Intermediate Hamiltonians for the arctan-regularized Coulomb potential

In the continuum in three dimensions, H = −½∇² + V(r) in atomic units, with V(r) = −arctan(r)/r. Bound the lowest level E with ℓ = 0 and with ℓ = 1, by splitting off a solvable Coulomb Hamiltonian H₀ and projecting the rest on N functions. Errors, in brackets, are relative to the binding energy.

Bounds are rounded outwards (lower ones down, upper ones up), and the Sturmians' κ and Z in the safe direction. Errors come from the printed numbers.

Write H = H₀ + W with W > 0. By Cauchy–Schwarz, W ≥ Σ|i⟩(B⁻¹)ᵢⱼ⟨j| for any N functions, where Bᵢⱼ = ⟨i|1/W|j⟩. Bazley takes H₀'s lowest eigenstates, so the levels are bounded below by those of an N×N matrix, but capped at the first level of H₀ that is left out. Ritz's upper bound uses ⟨i|W|j⟩ in place of B⁻¹. Integrals and eigenvalues are enclosed in interval arithmetic, and errors are measured from the middle of a validated node count's interval. The tables give that matrix's lowest eigenvalue, the cap, and the resulting bounds.

For ℓ = 0, −0.36858601 < E < −0.36858600, and the next level is between −0.1548 and −0.1547. The base potential −1.6/r leaves W = 1.6/r − arctan(r)/r. H₀'s levels begin −1.28, −0.32 and −32/225, and its first two reduced radial functions are r e^(−8r/5) and (1 − 4r/5)r e^(−4r/5). In the first, ⟨1/W⟩ ≈ 1.348728, whose inverse 0.741439 replaces ⟨W⟩ ≈ 1.75066. For N = 2, with normalized functions, B ≈ [[1.348728, −1.081421], [−1.081421, 14.63122]] and B⁻¹ ≈ [[0.788147, 0.0582535], [0.0582535, 0.0726526]].
N | matrix's lowest | cap | lower | Ritz | lower, next level
1 | −0.5386 | −0.32 | −0.539 (46%) | 0.471 (228%) | −0.320 (107%)
2 | −0.50502 | −32/225 | −0.506 (37%) | −0.335 (9.1%) | −0.235 (52%)
3 | −0.4973 | −0.08 | −0.498 (35%) | −0.337 (8.6%) | −0.223 (44%)
4 | −0.4942 | −0.0512 | −0.495 (34%) | −0.338 (8.3%) | −0.219 (42%)
6 | −0.4917 | −32/1225 | −0.492 (33%) | −0.339 (8.0%) | −0.216 (40%)

The deeper base −6/r, tuned for N = 6, has the levels −18, −4.5 and −2. In its lowest state, ⟨1/W⟩ ≈ 0.0439959, whose inverse 22.7294 replaces ⟨W⟩ ≈ 35.0250. For N = 2, with normalized functions, B ≈ [[0.04399594, −0.01768513], [−0.01768513, 0.1936264]] and B⁻¹ ≈ [[23.5957, 2.15514], [2.15514, 5.36143]].
N | matrix's lowest | cap | lower | Ritz | lower, next level
1 | 4.729 | −4.5 | −4.50 (1120%) | 17.1 (4740%) | −4.50 (2810%)
2 | 0.0273 | −2 | −2.00 (443%) | 0.324 (188%) | −2.00 (1190%)
3 | −0.3488 | −9/8 | −1.125 (205%) | −0.319 (13%) | −1.125 (627%)
4 | −0.37316 | −0.72 | −0.720 (95%) | −0.3648 (1.0%) | −0.720 (365%)
6 | −0.37345 | −18/49 | −0.3735 (1.3%) | −0.3656 (0.81%) | −0.368 (138%)
The cap sets the lower bound on E at N = 1, 2, 3 and 4.

Bound Coulomb states are not complete, but the Sturmians Sₙ, which are r e^(−κr) times Laguerre polynomials orthonormal in the weight 1/r, are. With a base −Z/r, they make H₀ + ½κ² diagonal, with entries κ(n + 1) − Z for n = 0, 1, …. Projecting W on Sₙ/r then proves E ≥ −½κ² if that diagonal plus B⁻¹ is positive, and no omitted entry is negative. Any Z ≥ 1.6 keeps W positive, and Z is taken about as large as the omitted entries allow. The Ritz column uses its own κ, at which −½κ² is its result. For N = 1, κ = 0.85941 and Z = 1.71 give the entries −0.85059 and 0.00882, and B⁻¹ ≈ 0.850604 lifts the first to 0.000014. For N = 2, κ = 0.858608 and Z = 2.57 give the entries −1.711392, −0.852784 and 0.005824. Then B ≈ [[0.56633836, −0.096042825], [−0.096042825, 0.65963334]], and the sum [[0.09903955, 0.2635994], [0.2635994, 0.7015899]] has determinant 5.0×10⁻⁷.
N | κ | Z | lower | Sturmian Ritz | time
1 | 0.85941 | 1.71 | −0.36930 (0.19%) | −0.308 (16%) | 80 ms
2 | 0.858608 | 2.57 | −0.368604 (0.0049%) | −0.368545 (0.011%) | 0.2 s
3 | 0.8585954 | 3.4 | −0.3685931 (0.0019%) | −0.368566 (0.0054%) | 0.4 s
4 | 0.8585903 | 4.2 | −0.3685887 (0.00073%) | −0.368572 (0.0038%) | 0.6 s
From below, one Sturmian beats the best result with six bound states.

For ℓ = 1, −0.19237188 < E < −0.19237187, and the next level is between −0.09901 and −0.09900. With the base −1.6/r, H₀'s levels begin −0.32, −32/225 and −0.08, and its first two reduced radial functions are r²e^(−4r/5) and (1 − 4r/15)r²e^(−8r/15). In the first, ⟨1/W⟩ ≈ 10.67656, whose inverse 0.0936631 replaces ⟨W⟩ ≈ 0.193884. For N = 2, with normalized functions, B ≈ [[10.6766, −8.08475], [−8.08475, 55.0442]] and B⁻¹ ≈ [[0.105384, 0.0154785], [0.0154785, 0.0204407]].
N | matrix's lowest | cap | lower | Ritz | lower, next level
1 | −0.2263 | −32/225 | −0.227 (18%) | −0.126 (35%) | −0.1423 (44%)
2 | −0.2171 | −0.08 | −0.218 (13%) | −0.181 (5.9%) | −0.1193 (20%)
3 | −0.2144 | −0.0512 | −0.215 (12%) | −0.1838 (4.5%) | −0.1155 (17%)
4 | −0.2131 | −8/225 | −0.214 (11%) | −0.1848 (3.9%) | −0.1141 (15%)
6 | −0.21205 | −0.02 | −0.213 (11%) | −0.1855 (3.6%) | −0.1129 (14%)

The deeper base −4.9/r, tuned for N = 6, has the levels −3.00125, −2401/1800 and −0.7503125. In its lowest state, ⟨1/W⟩ ≈ 0.251989, whose inverse 3.96843 replaces ⟨W⟩ ≈ 5.21637. For N = 2, with normalized functions, B ≈ [[0.2519891, −0.1012089], [−0.1012089, 0.6925594]] and B⁻¹ ≈ [[4.21587, 0.616097], [0.616097, 1.53395]].
N | matrix's lowest | cap | lower | Ritz | lower, next level
1 | 0.967 | −2401/1800 | −1.34 (597%) | 2.22 (1250%) | −1.34 (1250%)
2 | −0.0907 | −0.7503125 | −0.751 (290%) | −0.031 (84%) | −0.751 (659%)
3 | −0.18669 | −0.4802 | −0.481 (150%) | −0.1825 (5.1%) | −0.481 (386%)
4 | −0.19236433 | −2401/7200 | −0.334 (74%) | −0.19220 (0.089%) | −0.334 (237%)
6 | −0.1924145 | −0.187578 | −0.192415 (0.022%) | −0.192329 (0.022%) | −0.1876 (89%)
The cap sets the lower bound on E at N = 1, 2, 3 and 4.

With Sturmians, the entries are κ(n + 2) − Z. For N = 1, κ = 0.62079 and Z = 1.86 give the entries −0.61842 and 0.00237, and B⁻¹ ≈ 0.6184272 lifts the first to 7.2×10⁻⁶. For N = 2, κ = 0.620304 and Z = 2.48 give the entries −1.239392, −0.619088 and 0.001216. Then B ≈ [[0.79589487, −0.092576613], [−0.092576613, 0.83272798]], and the sum [[0.03351576, 0.1415126], [0.1415126, 0.5975167]] has determinant 4.1×10⁻⁷.
N | κ | Z | lower | Sturmian Ritz | time
1 | 0.62079 | 1.86 | −0.19270 (0.17%) | −0.1824 (5.2%) | 70 ms
2 | 0.620304 | 2.48 | −0.192389 (0.0089%) | −0.19208 (0.15%) | 0.2 s
3 | 0.6202798 | 3.1 | −0.1923736 (0.00090%) | −0.192342 (0.016%) | 0.3 s
From below, two Sturmians beat the best result with six bound states.